Which operators carry a lower bound: one O–H σ bond and one Si–H σ bond of the molecule O[SiH](O)O with its Si–O4 bond stretched to 3.60 Å

The molecule H₄O₃Si (SMILES O[SiH](O)O, with its heavy atoms numbered from the left), with its Si–O4 bond stretched from 1.62 to 3.60 Å. Bond lengths in Å: Si–H6 1.46; O4–H8 0.95. We keep 4 electrons in 4 localized RHF/cc-pVDZ orbitals, and freeze the other 38. Filled in the mean field: 1 = σ(O4–H8), 2 = σ(Si–H6). Empty: 3 = σ*(Si–H6), 4 = σ*(O4–H8).

Let a_p and b_p remove an up and a down electron from orbital p, and E_pq = a_p†a_q + b_p†b_q. Then H = Σ h_pq E_pq + ½ Σ (pq|rs) (E_pq E_rs − δ_qr E_ps) is defined by these rounded integrals, with h_pq = h_qp and (pq|rs) = (qp|rs) = (rs|pq). Any others are set to zero. That can drop small repulsion integrals. With that and the rounding, this H is only a model of the active space. Energies are in millihartree.
h11 = −1934, h22 = −1495, h33 = −848, h44 = −812, h12 = −1, h13 = 1, h14 = −107, h23 = 44, h24 = −1, h34 = 5
(11|11) = 847, (11|22) = 123, (11|33) = 148, (11|44) = 708, (22|22) = 588, (22|33) = 498, (22|44) = 120, (33|33) = 466, (33|44) = 142, (44|44) = 664
(13|13) = 3, (14|14) = 178, (23|23) = 115
(11|13) = 6, (11|14) = 94, (11|23) = 10, (11|34) = 2, (22|13) = −4, (22|14) = 6, (22|23) = −64, (22|24) = 2, (33|13) = −3, (33|14) = 14, (33|23) = −58, (33|24) = 2, (44|13) = 5, (44|14) = 36, (44|23) = 10, (44|34) = 2
(14|23) = 2, (14|34) = 2

E₀ is the lowest energy of this finite-basis H for 4 electrons with total spin 0. ⟨H⟩ is linear in the moments γ_pq = ⟨E_pq⟩ and Γ(pq|rs) = ⟨E_pq E_rs⟩ − δ_qr γ_ps, the spin-free one- and two-electron reduced density matrices (RDMs). As H is real, we can take the state to be real, with γ_pq = γ_qp and Γ(pq|rs) = Γ(rs|pq) = Γ(qp|sr). Minimizing ⟨H⟩ over all values of the moments that meet a chosen set of necessary conditions is a semidefinite program, and gives a lower bound (the variational 2-RDM method, or bootstrap).

Our operators are the excitations E_pq, the triplet excitations M_pq = √6 b_p†a_q, the singlet pairs S_pq = b_q a_p + b_p a_q, the triplet pairs T_pq = √6 a_q a_p, the hole pairs S† and T†, and c_p = √2 a_p and c†. The square roots only clear fractions. Averaging a state over all directions of its spin leaves γ and Γ unchanged, so we always do so, for trial states too. Then γ and Γ determine the averages of our operators' products. Normal ordering gives
⟨E_pq†E_rs⟩ = δ_pr γ_qs + Γ(qp|rs)
⟨M_pq†M_rs⟩ = 3δ_pr γ_qs − Γ(qp|rs) − 2Γ(qs|rp)
⟨S_pq†S_rs⟩ = Γ(pr|qs) + Γ(ps|qr)
For holes, add 2δ_pq w_rs + 2δ_rs w_pq − δ_ps w_rq − δ_rq w_ps to each Γ(pq|rs), where w = δ − γ.

The N-representability conditions that we impose are:
- Sum rules, two for the number of electrons and one for the total spin: R = Σ γ_pp − 4, R_pq = Σ_r Γ(pq|rr) − 3γ_pq and V_pq = Σ_r Γ(pr|rq) are zero.
- Box bounds: 0 ≤ γ_pp ≤ 2, 0 ≤ Γ(pp|qq) ≤ 4, and any other γ is within ±1 and Γ within ±2.
- ⟨A†A⟩ ≥ 0 for each single operator A above.
- The square O†O has ⟨O†O⟩ ≥ 0 for every real combination O of the operators in a chosen basis, so that their moment matrix ⟨A†B⟩ is positive semidefinite. It has a block for each type of operator, and the constant 1 counts as type E. Complete blocks give the P (S, T), Q (S†, T†) and G (E, M) conditions.

This H is small enough to diagonalize, so we do that first. To make a trial state, we take the main kets of the exact lowest state, and optimize and round their amplitudes. This trial state, which we don't normalize, gives an upper bound. In its kets, pq creates the singlet pair a_p†b_q† + a_q†b_p†, and pp creates a_p†b_p†.
ψ = 100|11 22⟩ − 9|11 33⟩ − 9|22 44⟩ + |33 44⟩
Its energy is U ≈ −4956.667, and its correlation energy, counted from its first ket, is 26. The orbitals hold 1.98, 1.98, 0.02 and 0.02 electrons. By the gap we mean U minus the lower bound, and by a gain or loss a rise or fall of the lower bound. We also use E₀ to judge our progress and decide when to stop.

We start with all 73 operators in the basis. The bound is then −4956.801, and the gap is 0.134. Adding the T1 and T2 conditions as well, ⟨O†O + OO†⟩ ≥ 0 for every cubic O, would leave 0.090. The question is which of our operators the bound needs, if we let the gap grow to a limit of about 9.3. Choices are made before rounding, and ties or very near ties are broken arbitrarily. Gains, losses and computed bounds follow from the rounded gaps, so a very small gain or loss shows as zero. Moments, matrix entries, weights and other diagnostics are each rounded from unrounded values, so they can disagree in the last digits, or show as zero when small. Numbers are computed in floating point unless they are called proved. Proved bounds are rounded outwards, and the windows between them come from the printed numbers, as do percentages. By the minimizer we mean the optimal moments, taken near their analytic centre if they aren't unique.

Leaving aside the smallest blocks:
block | operators | gap without it | gap with no other block
E | 17 | 1.539 | 20.95
M | 16 | 0.141 | 39.5
S | 10 | 0.135 | 142.0
S† | 10 | 0.140 | 128.6
T | 6 | 0.134 | 1710
T† | 6 | 0.134 | 1710

The dual solution is a certificate: it writes ⟨H⟩ as the bound plus nonnegative terms, such as weighted squares. A term's slack is its value in ψ, so the slacks add up to the gap and show where the bound, or ψ, falls short. In a tight certificate, an operator's square can therefore have a large weight only if the operator nearly annihilates ψ. A certificate's split into squares isn't unique, so squares that we quote in different places can come from different splits.

These are some of the certificate's main squares:
weight | operator | slack
559 | E14 + 0.09 E41 − 0.09 E22 + 0.14 + … | 0.06
412 | E22 + E33 − 0.16 E23 − 2 + … | 0.003
211 | S33 + 0.09 S22 + 0.03 S23 + … | 0.01
204 | E23 + 0.09 E32 + … | 0.004
140 | S11† + 0.09 S44† + 0.09 S14† + 0.03 S13† + … | 0.01
99 | M33 − 0.36 M11 − 0.35 M44 + … | 0.002
64 | S44 − 0.14 S14 + 0.09 S11 + … | 0.01
21 | M14 − 0.15 M34 + 0.13 M44 − 0.09 M41 + … | 0.03
To see why E14 and E41 go together, note that E14|22 44⟩ = E41|11 22⟩. These kets have amplitudes −9 and 100 in ψ, so they cancel in E14 + 0.09 E41. Its square averages to 0.00001 in ψ, against 0.016 for E14 alone.
The sum E22 + E33 counts the electrons in σ(Si–H6) and σ*(Si–H6) together, and that number fluctuates much less than its parts: its variance is 0 in ψ, against 0.032 for E22 alone.
Note that S33|11 33⟩ = S22|11 22⟩. These kets have amplitudes −9 and 100 in ψ, so they cancel in S33 + 0.09 S22. Its square averages to 0.00001 in ψ, against 0.032 for S33 alone.

Losses from leaving out sum rules instead: the R_pp → 0.000; the other R_pq → 0.000; the spin rules → 0.000; all but R → 0.001.

We first remove the whole of blocks M, S, T, T†, c and c†, which leaves a gap of 0.213. We then try removing each operator in turn, and drop E12, E44, S12† and S34†, which add little. That leaves a gap of 0.219. From here we remove one operator at a time. Removing an operator is like adding an infinite ε to its diagonal entry in the moment matrix. As ε grows, the bound falls at the rate Z, the operator's diagonal entry in the certificate's Gram matrix. But Z shrinks as other operators take over, at first over the range r = −Z/(dZ/dε). So Zr is a rough guide to the loss. It is usually too low, and far too low if the others can't take over fully. One extra solve gives Z and r for every operator, from the interior-point solver's Hessian on the central path at a barrier weight of gap/200. The first time, we try every removal by solving again. After that we try the four with the least Zr, five at random, and those that lost least when last tried. We take the one that loses least, and the tables show it with a random sample of the others that we tried.

Next we remove these, with the gap after each: S24† → 0.236; S23† → 0.244; S13† → 0.258.

With 20 operators left, the gap is 0.258. We try 9 removals, and show 8.
operator | Z | r | Zr | loss
E21 | 1.2 | 0.021 | 0.025 | 1.967
E24 | 0.67 | 0.0053 | 0.004 | 1.273
E31 | 0.0046 | 10 | 0.046 | 0.196
E32 | 1.4 | 0.12 | 0.17 | 0.737
E34 | 0.25 | 0.028 | 0.007 | 0.523
E42 | 0.0033 | 9.1 | 0.030 | 0.152
S14† | 2.8 | 0.0051 | 0.014 | 0.277
S44† | 2.9 | 6.4 | 19 | 12.11
We remove E42, which moves an electron from σ(Si–H6) to σ*(O4–H8).
The new minimizer has γ24 = −0.10 (0.00 in ψ; coefficient −2 in ⟨H⟩, counting every term with this moment). For A = E22, B = E33, C = E42 and D = 1,
⟨A†A⟩ = γ22 + Γ(22|22) = 3.9670
⟨A†B⟩ = Γ(22|33) = 0.0004, ⟨B†B⟩ = γ33 + Γ(33|33) = 0.0330
⟨A†C⟩ = Γ(22|24) = −0.097, ⟨B†C⟩ = Γ(24|33) = −0.002, ⟨C†C⟩ = γ22 + Γ(24|42) = 1.98
⟨A†D⟩ = γ22 = 1.98349, ⟨B†D⟩ = γ33 = 0.01667, ⟨C†D⟩ = γ24 = −0.099, ⟨D†D⟩ = 1
So O = A + B − 0.05C − 2D has ⟨O†O⟩ = −0.0048, against 0.0049 in ψ.

With 19 operators left, the gap is 0.410. We try 9 removals, and show 7.
operator | Z | r | Zr | loss
1 | 1772 | 0.0041 | 7.3 | 139.9
E24 | 8.0 | 0.027 | 0.22 | 16.06
E31 | 0.0051 | 8.2 | 0.042 | 0.216
E34 | 0.93 | 0.0038 | 0.004 | 0.574
E43 | 0.43 | 0.019 | 0.008 | 0.839
S14† | 3.2 | 0.0044 | 0.014 | 0.262
S44† | 2.9 | 6.0 | 17 | 12.11
We remove E31, which moves an electron from σ(O4–H8) to σ*(Si–H6).
The new minimizer has Γ(13|22) = 0.20 (0.00 in ψ; coefficient −8 in ⟨H⟩). For A = E33, B = E22, C = E31 and D = 1,
⟨A†A⟩ = γ33 + Γ(33|33) = 0.0328
⟨A†B⟩ = Γ(22|33) = 0.0003, ⟨B†B⟩ = γ22 + Γ(22|22) = 3.9671
⟨A†C⟩ = γ13 + Γ(13|33) = 0.101, ⟨B†C⟩ = Γ(13|22) = 0.199, ⟨C†C⟩ = γ11 + Γ(13|31) = 1.98
⟨A†D⟩ = γ33 = 0.01656, ⟨B†D⟩ = γ22 = 1.9836, ⟨C†D⟩ = γ13 = 0.100, ⟨D†D⟩ = 1
So O = A + 0.87B − 0.05C − 1.74D has ⟨O†O⟩ = −0.0046, against 0.0055 in ψ.

With 18 operators left, the gap is 0.626. We try 8 removals.
operator | Z | r | Zr | loss
E11 | 2.5 | 0.040 | 0.10 | 0.405
E14 | 264 | 0.022 | 5.8 | 9.62
E21 | 5.5 | 0.0029 | 0.016 | 1.996
E34 | 4.2 | 0.0021 | 0.009 | 0.652
E43 | 1.2 | 0.0042 | 0.005 | 0.954
S14† | 3.7 | 0.0039 | 0.014 | 0.248
S22† | 235 | 0.0047 | 1.1 | 8.03
S44† | 2.9 | 5.1 | 15 | 12.12
We remove S14†, which puts a singlet pair into σ(O4–H8) and σ*(O4–H8).
The new minimizer has Γ(11|14) = −0.015 (0.000 in ψ; coefficient 188 in ⟨H⟩). For A = S11†, B = S14† and C = S44†,
⟨A†A⟩ = 4 − 4γ11 + 2Γ(11|11) = 0.031
⟨A†B⟩ = −2γ14 + 2Γ(11|14) = −0.0122, ⟨B†B⟩ = 2 − γ11 − γ44 + Γ(11|44) + Γ(14|41) = 0.003
⟨A†C⟩ = 2Γ(14|14) = −0.351, ⟨B†C⟩ = −2γ14 + 2Γ(14|44) = 0.030, ⟨C†C⟩ = 4 − 4γ44 + 2Γ(44|44) = 3.96
So O = A + 0.9B + 0.1C has ⟨O†O⟩ = −0.014, against 0.0004 in ψ.

With 17 operators left, the gap is 0.874. We try 10 removals, and show 8.
operator | Z | r | Zr | loss
E11 | 13 | 0.25 | 3.3 | 232.0
E21 | 5.7 | 0.0045 | 0.026 | 2.006
E22 | 404 | 0.015 | 6.1 | 354
E23 | 143 | 0.00083 | 0.12 | 25.90
E24 | 5.8 | 0.014 | 0.081 | 15.97
E32 | 1.2 | 0.092 | 0.11 | 0.706
E34 | 2.5 | 0.0029 | 0.007 | 0.652
E43 | 1.3 | 0.0054 | 0.007 | 1.025
We remove E34, which moves an electron from σ*(O4–H8) to σ*(Si–H6).
The new minimizer has Γ(34|34) = 1.98 (0.00 in ψ; coefficient 0 in ⟨H⟩), γ33 = 0.02, γ44 = 0.02 and Γ(34|43) = −0.01. For O = E34 − E43,
⟨O†O⟩ = [γ44 + Γ(34|43)] + [γ33 + Γ(34|43)] − 2Γ(34|34) = 0.01 + 0.01 − 3.96 = −3.94, against 0.03 in ψ.

With 16 operators left, the gap is 1.526. We try 9 removals, and show 5.
operator | Z | r | Zr | loss
E21 | 4.9 | 0.011 | 0.054 | 2.74
E32 | 1.2 | 0.11 | 0.13 | 0.713
E33 | 429 | 0.065 | 28 | 299
E41 | 2.4 | 0.93 | 2.2 | 3.28
S22† | 237 | 0.0073 | 1.7 | 8.19
We remove E32, which moves an electron from σ(Si–H6) to σ*(Si–H6).
The new minimizer has Γ(14|23) = −0.15 (0.00 in ψ; coefficient 4 in ⟨H⟩). For A = E23, B = E14, C = E32 and D = E41,
⟨A†A⟩ = γ33 + Γ(23|32) = 0.018
⟨A†B⟩ = Γ(14|32) = 0.015, ⟨B†B⟩ = γ44 + Γ(14|41) = 0.017
⟨A†C⟩ = Γ(23|23) = −0.191, ⟨B†C⟩ = Γ(14|23) = −0.150, ⟨C†C⟩ = γ22 + Γ(23|32) = 1.98
⟨A†D⟩ = Γ(14|23) = −0.150, ⟨B†D⟩ = Γ(14|14) = −0.178, ⟨C†D⟩ = Γ(14|32) = 0.02, ⟨D†D⟩ = γ11 + Γ(14|41) = 1.99
So O = A + 0.9B + 0.2C + 0.2D has ⟨O†O⟩ = −0.035, against 0.052 in ψ.

With 15 operators left, the gap is 2.239. We try 13 removals, and show 8.
operator | Z | r | Zr | loss
1 | 2056 | 0.0050 | 10 | 183.0
E21 | 4.0 | 0.011 | 0.044 | 2.85
E24 | 8.4 | 0.018 | 0.15 | 17.87
E33 | 426 | 0.080 | 34 | 303
E41 | 2.5 | 1.1 | 2.8 | 11.30
S11† | 351 | 0.14 | 49 | 17.30
S33† | 2.9 | 33 | 96 | 223.7
S44† | 2.9 | 4.8 | 14 | 11.32
We remove E21, which moves an electron from σ(O4–H8) to σ(Si–H6).
The new minimizer has Γ(12|33) = 1.50 (0.00 in ψ; coefficient 0 in ⟨H⟩), γ11 = 1.98, γ33 = 0.02, Γ(12|21) = −1.98 and Γ(33|33) = 0.02. For O = E21 − E33,
⟨O†O⟩ = [γ11 + Γ(12|21)] + [γ33 + Γ(33|33)] − 2Γ(12|33) = 0.00 + 0.04 − 3.00 = −2.96, against 0.05 in ψ.

Every removal that we try now would take the gap past our limit, so we stop. A check of all the removals shows that the cheapest, of S44†, would raise it to 16.30. We end with these 14 operators, for which the bound is −4961.76 and the gap is 5.09:
Block E: all but E12, E21, E31, E32, E34, E42 and E44
Block S†: S11†, S22†, S33†, S44†

Losses don't add. Two operators that can stand in for each other lose more together than the sum, and two that need each other lose less. We try a random 40 of the 66 pairs that share an orbital or a block. These are the three that lose most relative to the sum, the two that lose least, and three more at random:
A | B | without A | without B | without both
E13 | E24 | 72.9 | 17.04 | 88.8
E14 | E41 | 148.6 | 18.46 | 472
E14 | S11† | 148.6 | 17.19 | 481
E14 | S44† | 148.6 | 11.21 | 475
E22 | E23 | 480 | 584 | 767
E22 | E41 | 480 | 18.46 | 502
E41 | S11† | 18.46 | 17.19 | 360
S11† | S44† | 17.19 | 11.21 | 17.19

For comparison, a greedy search upwards from an empty basis picks these, with the gap after each: S11†, S14† and S44† → 1035; M11 and M23 → 775; M44 → 491; M32 → 279.9; M14 → 223.2; M13 → 177.4; M33, M34 and M43 → 51.5; M42 → 34.7; M12 → 24.81.

For a proof in whole numbers, we take the conditions that we chose, and leave out operators or split blocks wherever that loses little. We then search for whole numbers near their sum-of-squares certificate for 20⟨H⟩, by lattice reduction and simulated annealing, having found nothing good enough for 2⟨H⟩, 4⟨H⟩ or 10⟨H⟩. Each Gram matrix Z below is given by its lower triangle. It is positive semidefinite, since in Gaussian elimination every pivot is positive, and so Σ Z_AB ⟨A†B⟩ ≥ 0.

1: 46919
E22: −20852 9556
E33: −20122 9160 8807
E14: −1216 −427 −292 4957
E43: 267 −87 −40 40 606
E13: 260 −180 −160 47 0 484
E23: 2960 −1480 −1360 40 0 0 448
E11: −2643 885 915 1068 −47 20 0 442
E24: −60 40 40 0 0 0 47 0 182
E41: 168 −173 −148 454 40 0 40 92 0 47
Pivots: 46919, 289, 14, 1156, 229, 423, 26, 0.12, 6.3, 0.10

S11†: 7396
S22†: 0 5820
S44†: 663 0 61
S33†: 15 575 0 58
Pivots: 7396, 5820, 1.6, 0.007

Single squares, with |O|² = O†O: 3679|M22|² + 3911|M11|² + 1014|S23†|²
Sum rules: 775 R + 5600 R11 + 200 R13 + 1440 R14 − 4910 R22 + 400 R23 − 4470 R33 + 174 R34 + 7310 R44 − 631 V11 + 631 V22 + 207 V33 − 94 V34 − 813 V44
Subtract the averages of all these from 20⟨H⟩. For example, these coefficients of 20⟨H⟩ split as follows:
γ12: −40 = −40 (remainder)
γ13: 40 = 640 (E) − 600 (sum rules)
γ14: −4280 = 40 (E) − 4320 (sum rules)
γ23: 1760 = 2960 (E) − 1200 (sum rules)
γ24: −40 = −40 (E)
Γ(13|31): 60 = 484 (E) − 424 (sum rules)
Γ(14|14): 3560 = 908 (E) + 2652 (S†)
Γ(23|23): 2300 = 2300 (S†)
The remainder is −99187 − 7γ11 − 40γ12 + 20γ44 + 1250Γ(11|44) + 6Γ(22|33) + 21Γ(44|44), which by the box bounds is at least −99241.
So E₀ ≥ −99241/20. The computed bound was −4961.76, so this shorter proof gives up 0.29.

With the trial state, we have proved −4962.05 ≤ E₀ ≤ −4956.66, a window of 5.39, or 21% of ψ's correlation energy. Our earlier diagonalization gave E₀ ≈ −4956.76, so the lower bound is off by 5.29 and the upper by 0.10.